Free energy of the spin-½ XYZ model on the bilayer Lieb lattice with two types of bond at T = 20

The infinite bilayer Lieb lattice has sites A to F in each cell (x,y). With a bare letter meaning cell 0, the bonds of type 1 are the translates of A–C, A–C(−1,0), A–E, A–E(0,−1), B–D, B–D(−1,0), B–F, B–F(0,−1), C–D and E–F; those of type 2 are the translates of A–B. Each site has Pauli matrices X, Y, Z, and H is the sum of XᵢXⱼ − 2 YᵢYⱼ + 4 ZᵢZⱼ over bonds of type 1 and 2 XᵢXⱼ − 4 YᵢYⱼ + 8 ZᵢZⱼ over bonds of type 2. Bound f = −T ln tr e^(−H/T) per site.

Bounds are rounded outwards (lower ones down, upper ones up). Gaps and their scale Δ come from the printed numbers, and Δ is rounded up.

Cover the lattice with copies of a tile of N sites. The product of their Gibbs states gives Nf ≤ −T ln tr e^(−H_tile/T) + ⟨cut bonds⟩ (Gibbs–Bogoliubov). For a lower bound, put bonds related by H's symmetries in one class, and divide each coupling in the tile by the share of its class that the tiles keep. H is then the mean of that tiling's symmetric images, and as f is concave in H, Nf is at least the scaled tile's free energy.

The tile 1 = A, 2 = B, 3 = C, 4 = D, 5 = E, 6 = F has the trace e^(1.62) + e^(1.62) + e^(1.09) + e^(1.02) + e^(0.98) + … ≈ 82.112, and the cut bonds average zero, so f ≤ −14.6936. Scaling 1–3, 2–4, 1–5, 2–6 by 2 makes the trace e^(2.43) + e^(2.43) + e^(1.64) + e^(1.51) + e^(1.38) + … ≈ 109.45, so f ≥ −15.6516.

Now order the sites by y, then x, then letter. Give each a shield, a few earlier sites, and let h be its bonds to earlier sites. By strong subadditivity, f is at least the mean over sites of ⟨h⟩ − T[S(site and shield) − S(shield)]. Each term alone is at least −T ln λmax(R), where R is e^(−h/T) traced over the site.
A has the earlier neighbours C(−1,0), E(0,−1), and R has eigenvalues 2.000, 2.045, 2.168, 2.198. Its shield then grows by D(−1,0), F(0,−1).
B has the earlier neighbours A, D(−1,0), F(0,−1), and R has eigenvalues 2.046 (×2), 2.200 (×2), 2.262 (×2), 2.736 (×2). Its shield then grows by F(1,−1).
C has the earlier neighbour A, and R = 2.051. Its shield then grows by E(1,−1), B, F(1,−1).
D has the earlier neighbours C, B, and R has eigenvalues 2.000, 2.045, 2.168, 2.198. Its shield then grows by F(1,−1), E(1,−1).
E has the earlier neighbour A, and R = 2.051. Its shield then grows by B, E(−1,0), F(−1,0).
F has the earlier neighbours E, B, and R has eigenvalues 2.000, 2.045, 2.168, 2.198. Its shield then grows by F(−1,0), E(−1,0).
So −(10/3) ln(2.198 × 2.736 × 2.051 × 2.198 × 2.051 × 2.198) gives f ≥ −16.02. The Markov entropy decomposition instead minimizes that mean over density matrices that agree wherever their images under H's symmetries overlap, with shields grown to k sites. Its gap to the best tiling's f ≤ −14.6936 is given relative to Δ = 1.20, the most that the best lower bound lets f lie below −T ln 2.
k | unknown averages | f ≥ | gap/Δ | time
1 | 30 | −15.5474 | 71% | 0.3 s
2 | 33 | −15.1530 | 38% | 0.2 s
3 | 150 | −15.1116 | 35% | 0.5 s
4 | 444 | −15.0629 | 31% | 1 s

These are some uncertified averages in the density matrices that attain those bounds.
average | k = 1 | k = 2 | k = 4
⟨XX⟩ on A, C | −0.015 | −0.025 | −0.027
⟨YY⟩ on A, C | 0.076 | 0.083 | 0.083
⟨ZZ⟩ on A, C | −0.358 | −0.254 | −0.219
⟨XX⟩ on C, D | −0.015 | −0.028 | −0.028
⟨YY⟩ on C, D | 0.071 | 0.090 | 0.089
⟨ZZ⟩ on C, D | −0.357 | −0.238 | −0.223
⟨XX⟩ on A, B | −0.013 | −0.018 | −0.019
⟨YY⟩ on A, B | 0.107 | 0.154 | 0.143
⟨ZZ⟩ on A, B | −0.378 | −0.438 | −0.396

With translations as the only lattice symmetry, k = 3 gives −15.3040. For comparison, the high-temperature series −T ln 2 − (49/2)T⁻¹ + 24T⁻² − (49/12)T⁻³ is no bound. It is set beside the bounds on f here.
T | k = 3 ≥ | tiles ≤ | series
80 | −55.757 | −55.667 | −55.754
40 | −28.337 | −28.151 | −28.323
20 | −15.112 | −14.693 | −15.028
10 | −9.537 | −8.513 | −9.146
5 | −8.170 | −6.247 | −7.438